Pairing of 6 active electrons in shells of a cubic grain: quasi-spin bounds

Above seven frozen levels, the model keeps five levels at ε = 0, 1, 3, 4, 6 (in model units), with room for Ω = 3, 3, 6, 3, 3 time-reversed pairs. All 6 electrons are paired (seniority 0). With p_j pairs in level j, and S₊ = Σ S_j₊ creating a pair in any state,
H = 2 p₂ + 6 p₃ + 8 p₄ + 12 p₅ − G S₊S₋, G = 1.5.
Bound the lowest energy E in this sector.

Bounds are rounded outwards (lower ones down, upper ones up), and the terms that go into them to the safe side. Gaps come from the printed numbers, unless stated otherwise.

The levels are quasi-spins 3/2, 3/2, 3, 3/2, 3/2, with S_j₊S_j₋ = p_j(Ω_j − p_j + 1). The Fermi sea p = (3, 0, 0, 0, 0) gives E ≤ 0 − 1.5·(3·1) = −4.5. The total quasi-spin is ≤ 9, so its Casimir gives S₊S₋ ≤ 3·16 = 48 and E ≥ 0 − 1.5·48 = −72. The state φ that attains 48 fills each level to 1/6, and has energy (1/6)·102 − 72 ≤ −55.0.

Cauchy–Schwarz. With weights w = 0.206, 0.188, 0.322, 0.151, 0.133 of sum 1, S₊S₋ ≤ Σ S_j₊S_j₋/w_j, so H ≥ Σ f_j(p_j) with convex f_j:
f₁ = −(1.5/0.206) p(4 − p), increments −21.8, −7.3, 7.3
f₂ = 2 p − (1.5/0.188) p(4 − p), increments −21.9, −6.0, 10.0
f₃ = 6 p − (1.5/0.322) p(7 − p), increments −22.0, −12.6, −3.3, 6.0, 15.3, 24.6
f₄ = 8 p − (1.5/0.151) p(4 − p), increments −21.8, −1.9, 17.9
f₅ = 12 p − (1.5/0.133) p(4 − p), increments −21.8, 0.7, 23.3
The 3 smallest increments end at −21.8 (next: −21.8) and give p = (1, 1, 1, 0, 0), so E ≥ −21.85 − 21.94 − 21.96 + 0 + 0 ≥ −65.8.

Cooper pairs as bosons. Since p_j ≥ S_j₊S_j₋/Ω_j, Cauchy–Schwarz shows that each pair has at least the energy z, for any z < 0 with G Σ Ω_j/(2ε_j − z) ≤ 1. At z = −21.89 that sum is 1.5·(3/21.89 + 3/23.89 + 6/27.89 + 3/29.89 + 3/33.89) < 1, so E ≥ 3·(−21.89) ≥ −65.7.

Two-level pieces. Write H as a sum of four pieces, each with one step of the spectrum and a share of G, so that E is at least the sum of their minima. With q pairs above level k, a piece is tridiagonal in q, for two quasi-spins that Perron–Frobenius makes maximal.
k | piece | quasi-spins | q | lowest ≥
1 | 2 q − 0.285 S₊S₋ | 3/2, 15/2 | 0 to 3 | −9.027
2 | 4 q − 0.63 S₊S₋ | 3, 6 | 0 to 3 | −23.134
3 | 2 q − 0.255 S₊S₋ | 6, 3 | 0 to 3 | −10.692
4 | 4 q − 0.33 S₊S₋ | 15/2, 3/2 | 0 to 3 | −14.555
Piece 1 has diagonal (−0.855, −3.415, −4.835, −5.115) and off-diagonal −0.285·(√45, √112, √117). Shifted by 9.027, its pivots are 8.17, 5.16, 2.43, 0.0021 > 0.
Piece 2 has diagonal (−7.56, −9.86, −9.64, −6.9) and off-diagonal −0.63·(12, √220, √180). Shifted by 23.134, its pivots are 15.6, 9.60, 4.40, 0.0058 > 0.
Piece 3 has diagonal (−7.65, −5.14, −1.61, 2.94) and off-diagonal −0.255·(√180, √220, 12). Shifted by 10.692, its pivots are 3.04, 1.70, 0.689, 0.033 > 0.
Summing all four, E ≥ −57.41.

Barta. No off-diagonal element of H is positive, so E is at least the least local energy Hψ/ψ of any ψ > 0. With the amplitude Π x_j^p_j on each placement of the 3 pairs, Hψ/ψ = Σ 2ε_j p_j − G[3 + (Σ p_j/x_j)(Σ (Ω_j − p_j) x_j)]. For x = 1, 0.9163, 0.7849, 0.7323, 0.6459, the five lowest of the 35 fillings p and the highest are
(0, 0, 0, 3, 0): 24 − 1.5·(3 + 4.09669·12.396) ≥ −56.674
(0, 0, 0, 0, 3): 36 − 1.5·(3 + 4.64469·12.6552) ≥ −56.670
(3, 0, 0, 0, 0): 0 − 1.5·(3 + 3·11.5929) ≥ −56.669
(0, 3, 0, 0, 0): 6 − 1.5·(3 + 3.27404·11.844) ≥ −56.667
(0, 0, 3, 0, 0): 18 − 1.5·(3 + 3.82215·12.2382) ≥ −56.665
(2, 0, 0, 0, 1): 12 − 1.5·(3 + 3.54823·11.947) ≥ −56.087
So E ≥ −56.674.

The projected BCS state (S₁₊ + 0.92 S₂₊ + 0.79 S₃₊ + 0.73 S₄₊ + 0.64 S₅₊)³|0⟩/3! has a squared norm of about 245, the t³ coefficient of (1 + t)³ (1 + 0.8464 t)³ (1 + 0.6241 t)⁶ (1 + 0.5329 t)³ (1 + 0.4096 t)³. It has ⟨p⟩ ≈ 0.708, 0.616, 0.944, 0.410, 0.322 and, from unrounded values, Σ 2ε_j⟨p_j⟩ ≤ 14.0373 and ⟨S₊S₋⟩ ≥ 47.00615, so E ≤ 14.0373 − 1.5·47.00615 ≤ −56.471. Barta's least and greatest local energies Hψ/ψ for a converged ψ > 0 (35 components, 10 ms) give −56.473 ≤ E ≤ −56.472, with ⟨p⟩ ≈ 0.707, 0.615, 0.939, 0.413, 0.325. That upper bound is a gain of 51.972 on the sea, of which this projected state misses 0.0019%.

The column G = 1.5 gives the gap from each lower bound above to −56.472, as a share of that gain. The other two use their own gains, and retuned, unrounded bounds.
method | G = 0.375 | G = 1.5 | G = 6 | time
Casimir | 214% | 30% | 6.6% | <1 ms
Cauchy–Schwarz | 38% | 18% | 14% | 50 ms
bosons | 54% | 18% | 4.5% | 0.1 s
two-level pieces | 31% | 1.8% | 0.10% | 90 ms
Barta | 12% | 0.39% | 0.019% | 30 ms